A moment bootstrap for the spinless model with two repulsions on the zigzag ladder at n = 3/5

Spinless fermions move on an infinite one-dimensional lattice. The bonds are of three types:
  α (first neighbours): j–(j+1), with t = 1, V = 2
  β (second neighbours): j–(j+2), with t = 0.8, V = 1.6
  γ (farther pairs): j–(j+3), with t = 0, V = 1
Each site has six bonds.

  H = Σ_bonds [−t T_ij + V n_i n_j],

with T_ij = c†_i c_j + h.c. and n_i = c†_i c_i. There are n = 3/5 fermions per site, and e is the ground-state energy per site. Which families of operators raise the lower bound on e most?

Bounds on e are rounded outwards (lower ones down, upper ones up), and a tiny safety margin can shift even round values. Gaps and percentages come from the rounded bounds.

For any operators O_a, the matrix ⟨O_a† O_b⟩ is positive semidefinite. The expectation values (moments) of a ground state averaged over the symmetries of H obey this. So the least energy of all symmetric moments that do, and that have the given density, is a lower bound, which a sum of squares certifies. The equation of motion
  [c_3, H] = −0.8 [c_1 + c_5] − [c_2 + c_4] + [n_0 + n_6] c_3 + 1.6 [n_1 + n_5] c_3 + 2 [n_2 + n_4] c_3
suggests which O to try.

Positive density matrices on single bonds, kept throughout, give e ≥ −0.5201. At that optimum the amplitudes g = ⟨c†_i c_j⟩ around a site have Σg² = 4 × 0.400² + 2 × 0.000² ≈ 0.640, above Pauli's limit ⟨n⟩(1 − ⟨n⟩) = 0.600 × 0.400 ≈ 0.240. Operators are taken from windows: those of radius 0 to 3, counted in bonds, around the sites 0 1 2 3 4 5 hold 6, 12, 18 and 24 sites. Taking as O every c_i and c†_i in the largest window gives 0.2867. With windows of radius 0, 1, 2 and 3 this bound is 0.2478, 0.2784, 0.2841 and 0.2867.

Upper bounds come from trial states. Uncorrelated sites, filled at random, have energy 1.656. A Hartree–Fock state with about equal densities on all sites gives e ≤ 0.8781. Matrix-product states of bond dimension 16, 40 and 100 give e ≤ 0.8384, 0.8367 and 0.8364. A gap is the distance from a lower bound to 0.8364, relative to the energy 1.656 − 0.8364 = 0.8196 gained over the uncorrelated sites.

Each round now tries every remaining family and keeps the best. One-site operators fill the window of radius 2, and the others that of radius 1, which has 30 bonds. Here a pair i, j is a bond; l is two bonds from i; ñ_i = n_i − ½. Adjoints are included. The 6-site ρ is the density matrix of the sites 0 1 2 3 4 5. A ground state also has ⟨[H, O]⟩ = 0, which is tried for number-conserving O of low degree whose equation needs no new moments. Each entry is the rise of the rounded lower bound, in percent of the distance 0.5497 from 0.2867 to the upper bound, and 0 stands for anything under 0.05.
family | new moments at first | round 1 | round 2 | round 3 | round 4 | round 5
{n_i, c†_i c_j} | 144 | 91.7 | kept | kept | kept | kept
c_i c_j | 56 | 56.6 | 0.5 | 0.2 | 0.1 | 0
ñ_i c_j | 248 | 90.5 | 0.7 | 0.4 | 0.7 | kept
ñ_i ñ_j | 45 | 54.6 | 0.3 | 0.1 | 0.2 | 0.1
c†_i c_l | 66 | 0 | 1.5 | kept | kept | kept
ñ_i c_l | 186 | 24.1 | 0.4 | 0.2 | 0.2 | 0.6
6-site ρ | 198 | 89.1 | 1.3 | 0.4 | kept | kept
⟨[H, O]⟩ = 0 | 0 | no equations | no equations | no equations | 0 | 0.1
Once {n_i, c†_i c_j} is in, the gain from c†_i c_l grows from 0% to 1.5%. Most of what ñ_i c_j offered in round 1 is also supplied by {n_i, c†_i c_j}. Most of what 6-site ρ offered in round 1 is also supplied by {n_i, c†_i c_j}.

In the ladder each row adds to those above it. The last columns are some uncertified means at one optimum. Sums and limits use their unrounded values.
added | moments | largest matrix | seconds for this solve alone | lower bound | gap | T_ij on α | n_i n_j on α | T_ij on β | n_i n_j on β | n_i n_j on γ | Σg² | Pauli's limit
bonds only | 7 | 2 | <0.1 | −0.5201 | 166% | 0.800 | 0.200 | 0.800 | 0.200 | 0.200 | 0.640 | 0.240
c_i | 27 | 24 | <0.1 | 0.2867 | 67% | 0.288 | 0.200 | 0.432 | 0.200 | 0.200 | 0.208 | 0.240
{n_i, c†_i c_j} | 171 | 79 | 0.2 | 0.7910 | 5.5% | 0.292 | 0.326 | 0.388 | 0.272 | 0.306 | 0.163 | 0.240
c†_i c_l | 329 | 121 | 0.5 | 0.7994 | 4.5% | 0.283 | 0.330 | 0.395 | 0.273 | 0.303 | 0.167 | 0.240
6-site ρ | 488 | 121 | 0.6 | 0.8016 | 4.2% | 0.282 | 0.329 | 0.404 | 0.279 | 0.303 | 0.173 | 0.240
ñ_i c_j | 666 | 121 | 1 | 0.8052 | 3.8% | 0.285 | 0.329 | 0.393 | 0.278 | 0.301 | 0.165 | 0.240
ñ_i c_l | 929 | 126 | 2 | 0.8083 | 3.4% | 0.286 | 0.331 | 0.390 | 0.277 | 0.301 | 0.164 | 0.240
all the others at once | 1060 | 151 | 3 | 0.8092 | 3.3% | 0.287 | 0.331 | 0.392 | 0.278 | 0.302 | 0.166 | 0.240

From the bound 0.8083 after round 5, leaving out c_i costs 0.0068; ñ_i c_j costs 0.0058; ñ_i c_l costs 0.0031; 6-site ρ costs 0.0030; {n_i, c†_i c_j} costs 0.0025; c†_i c_l costs 0.0011.

The gap 0.0272 of the best bound splits among the terms of H by the difference of their uncertified means:
term | coefficient per site | mean in the bound | in the best trial state | part of the gap
T_ij on α bonds | −1 | 0.28671 | 0.28822 | −0.0015
n_i n_j on α bonds | 2 | 0.33148 | 0.33122 | −0.0005
T_ij on β bonds | −0.8 | 0.39194 | 0.38760 | 0.0035
n_i n_j on β bonds | 1.6 | 0.27815 | 0.29039 | 0.0196
n_i n_j on γ bonds | 1 | 0.30151 | 0.30761 | 0.0061

Result: 0.8092 ≤ e ≤ 0.8364, a gap of 3.3%. The best mean-field energy found, 0.8781, is too high by 0.0417 to 0.0689.